Charge transfer with five strictly correlated electrons on 5 sites of a kagome lattice

A finite lattice model has five electrons, at most two per site. Along two unit vectors at 60°, the sites are A (1,0), B (2,0), C (3,0), D (1,1), E (0,2):

  A B C
   D
  E

The Coulomb pair energy 100/r is rounded to w = 100, 58, 50, 38 at squared distances r² = 1, 3, 4, 7. A pair on one site has w = 150. For 0 ≤ x ≤ 1 the mean occupations are ρ = A 0.7, B 0.4 + x, C 0.4 + x, D 1.5 − x, E 2 − x. A plan is a mixture of configurations (lists of occupied sites) with these means, and V(x) is the least mean repulsion of any plan.

The pair energies are
    A   B   C   D   E
A 150 100  50 100  58
B     150 100 100  50
C         150  58  38
D             150 100
E                 150

Lower bounds. For a potential u on the sites, let c be the least of repulsion minus summed u over the 51 configurations. Averaging over a plan gives V(x) ≥ c + Σ u_i ρ_i(x), a line of slope u_B + u_C − u_D − u_E. Each u below is optimal at the stated x, and a configuration that attains c is in brackets.
1. At x = 0, u = (132, 116, 0, 266, 204) has c = 866 − 922 = −56 (ABDEE) and Σuρ = 945.8 − 354x, so V ≥ 889.8 − 354x.
2. At x = 1, u = (20, 112, 50, 70, 0) has c = 796 − 294 = 502 (ABBCE) and Σuρ = 183.8 + 92x, so V ≥ 685.8 + 92x.
3. Lines 1 and 2 cross at x ≈ 0.46, where u = (82, 116, 0, 174, 112) has c = 754 − 484 = 270 (ABCDE) and Σuρ = 588.8 − 170x, so V ≥ 858.8 − 170x.
4. Lines 1 and 3 cross at x ≈ 0.17, where u = (82, 116, 0, 216, 154) has c = 866 − 722 = 144 (ABDEE) and Σuρ = 735.8 − 254x, so V ≥ 879.8 − 254x.
5. Lines 2 and 3 cross at x ≈ 0.66, where u = (0, 84, 30, 92, 30) has c = 754 − 236 = 518 (ABCDE) and Σuρ = 243.6 − 8x, so V ≥ 761.6 − 8x.
6. Lines 2 and 5 cross at x ≈ 0.76, where u = (12, 104, 50, 70, 0) has c = 734 − 216 = 518 (ABCCE) and Σuρ = 175 + 84x, so V ≥ 693 + 84x.
7. Lines 5 and 6 cross at x ≈ 0.75, where u = (0, 92, 38, 100, 30) has c = 754 − 260 = 494 (ABCDE) and Σuρ = 262, so V ≥ 756.

Upper bounds. At both ends, and wherever the highest line changes, a plan attains it:
x = 0: 0.4 ACDEE + 0.3 BDDEE + 0.2 ADDEE + 0.1 ABDEE costs 0.4·750 + 0.3·1000 + 0.2·1016 + 0.1·866 = 889.8.
Lines 1 and 4, x = 10/100 = 0.1: 0.4 ACDEE + 0.3 BDDEE + 0.2 ABDEE + 0.1 ACDDE costs 0.4·750 + 0.3·1000 + 0.2·866 + 0.1·812 = 854.4.
Lines 4 and 3, x = 21/84 = 0.25: 0.35 ABDEE + 0.3 BCDEE + 0.25 ACDDE + 0.1 ACDEE costs 0.35·866 + 0.3·784 + 0.25·812 + 0.1·750 = 816.3.
Lines 3 and 5, x = 97.2/162 = 0.6: 0.6 ABCDE + 0.3 BCDEE + 0.1 ABCEE costs 0.6·754 + 0.3·784 + 0.1·692 = 756.8.
Lines 5 and 7, x = 5.6/8 = 0.7: 0.6 ABCDE + 0.2 BBCEE + 0.1 ACCDE + 0.1 BCDEE costs 0.6·754 + 0.2·776 + 0.1·700 + 0.1·784 = 756.
Lines 7 and 6, x = 63/84 = 0.75: 0.6 ABCDE + 0.25 BBCEE + 0.1 ACCDE + 0.05 BCCDE costs 0.6·754 + 0.25·776 + 0.1·700 + 0.05·792 = 756.
Lines 6 and 2, x = 7.2/8 = 0.9: 0.4 ABCDE + 0.3 ABCCE + 0.2 BBCDE + 0.1 BBCEE costs 0.4·754 + 0.3·734 + 0.2·846 + 0.1·776 = 768.6.
x = 1: 0.4 ABCCE + 0.3 BBCDE + 0.2 ABCDE + 0.1 ABBCE costs 0.4·734 + 0.3·846 + 0.2·754 + 0.1·796 = 777.8.
Mixing neighbouring plans attains it in between, so V is exact throughout. Its greatest sag below its end-to-end chord is 65.8, and relative to that the largest gap was 81% with 2 lines, 15% with 3 or 4, 1.7% with 5 and 0.56% with 6.

At a kink two potentials are optimal, so their difference stops a combination of counts n from fluctuating:
x | slope | in every optimal plan
0.1 | −354 → −254 | n(BC) = 1
0.25 | −254 → −170 | n(DE) = 3
0.6 | −170 → −8 | 56n(C) + 25n(B) = 81
0.7 | −8 → 0 | n(AE) = 2
0.75 | 0 → 84 | n(DE) = 2
0.9 | 84 → 92 | n(AB) = 2
For any bias b between −170 and −8, V(x) − bx is least at x = 0.6.